Frustrating spins 1 on an elongated square pyramid

All 9 sites have spin s = 1. H = Σ J Sᵢ·Sⱼ over 16 bonds:
J = 1 on 1–5, 1–9, 2–6, 2–9, 3–7, 3–9, 4–8, 4–9
J = x on 1–2, 1–4, 2–3, 3–4, 5–6, 5–8, 6–7, 7–8
As x rises from 0, bound the first point x* at which the ground state's total spin changes.

Bounds are rounded outwards (lower ones down, upper ones up), and the intercepts and slopes of the states' lines are rounded up. Percentages come from the printed bounds.

Write H = A + xB. For x ≤ 0, Lieb–Mattis applies to the sublattices {1,2,3,4} and {5…9}, of spins 4×1 = 4 and 5×1 = 5, so S = 1. Let E be the lowest energy with S = 1, and F that of the other 9 sectors. Certified diagonalization (0.4 s) gives, at x = 0:
S | multiplets | energy ≥ | slope ⟨B⟩ ≤
0 | 232 | −10.456 | 0.883
1 | 603 | −11.156 | 5.117
2 | 750 | −10.253 | 6.009
3 | 672 | −9.086 | 6.364
4 | 468 | −7.596 | 6.842
The 5 sectors left out have energy ≥ −5.788.

Split B into solvable pieces, with S(…) summing spins:
  S(1,3)·S(2,4) ≥ −2×(2 + 1) = −6
  S(5,7)·S(6,8) ≥ −2×(2 + 1) = −6
So B ≥ −6 − 6 = −12. By Weyl, F ≥ −10.456 − 12x while E's state at x = 0 gives E ≤ −11.155 + 5.117x, so x* ≥ 0.699/17.117 ≥ 0.0408.

E and F are concave, so they lie above their chords and below their states' lines ⟨A⟩ + x⟨B⟩. The spin holds while one of E's lines is under F's chords, and has changed once one of F's lines is under E's chords. A coarse scan first finds the spin changed at x = 0.5, so start there.
x = 0.5: E ≥ −11.574 with line −8.212 − 6.722x, and F ≥ −12.104 (S = 0) with line −8.551 − 7.104x.
  −11.155 + 5.117x minus F's chord is −0.699 at 0 and 3.5075 at 0.5, so x* ≥ 0.5×0.699/4.2065 ≥ 0.083.
  −8.551 − 7.104x minus E's chord is 2.605 at 0 and −0.529 at 0.5, so x* ≤ 0.5×2.605/3.134 ≤ 0.42.
x = 0.2: E ≥ −10.467 with line −10.676 + 1.05x, and F ≥ −10.575 (S = 0) with line −10.089 − 2.422x.
  −10.676 + 1.05x minus F's chord is −0.22 at 0 and 0.109 at 0.2, so x* ≥ 0.2×0.22/0.329 ≥ 0.133.
  −10.089 − 2.422x minus E's chord is 1.067 at 0 and −0.1064 at 0.2, so x* ≤ 0.2×1.067/1.1734 ≤ 0.182.
x = 0.15: E ≥ −10.557 with line −10.932 + 2.503x, and F ≥ −10.479 (S = 0) with line −10.267 − 1.411x.
  [0, 0.15] is safe: at worst, at 0.15, −10.556 < −10.479.
  −10.932 + 2.503x minus F's chord is −0.07755 at 0.15 and 0.1436 at 0.2, so x* ≥ 0.15 + 0.05×0.07755/0.22115 ≥ 0.1675.
  −10.267 − 1.411x minus E's chord is 0.07835 at 0.15 and −0.0822 at 0.2, so x* ≤ 0.15 + 0.05×0.07835/0.16055 ≤ 0.1745.
x = 0.178: E ≥ −10.4974 with line −10.8057 + 1.7328x, and F ≥ −10.5261 (S = 0) with line −10.1754 − 1.9701x.
  −10.8057 + 1.7328x minus F's chord is −0.06678 at 0.15 and 0.0288384 at 0.178, so x* ≥ 0.15 + 0.028×0.06678/0.0956184 ≥ 0.1695.
  −10.1754 − 1.9701x minus E's chord is 0.086085 at 0.15 and −0.0286778 at 0.178, so x* ≤ 0.15 + 0.028×0.086085/0.1147628 ≤ 0.1711.
x = 0.17: E ≥ −10.5122 with line −10.846 + 1.964x, and F ≥ −10.511 (S = 0) with line −10.2036 − 1.808x.
  [0.15, 0.17] is safe: at worst, at 0.17, −10.512 < −10.511.
  −10.846 + 1.964x minus F's chord is −0.00112 at 0.17 and 0.029692 at 0.178, so x* ≥ 0.17 + 0.008×0.00112/0.030812 ≥ 0.1702.
  −10.2036 − 1.808x minus E's chord is 0.00124 at 0.17 and −0.028024 at 0.178, so x* ≤ 0.17 + 0.008×0.00124/0.029264 ≤ 0.1704.

So 0.1702 ≤ x* ≤ 0.1704. The width is 0.12% of the lower end, and Weyl's bound reached 24% of that end. To first order in x, S = 0 would cross at (−10.456 + 11.156)/(5.117 − 0.883) ≈ 0.165. Classical spins start to cant near 0.0955. Further diagonalization finds a ground state with S = 0 at x = 0.171, 0.5, 1 and 1.5; S = 1 at x = 2, 3, 5 and 10.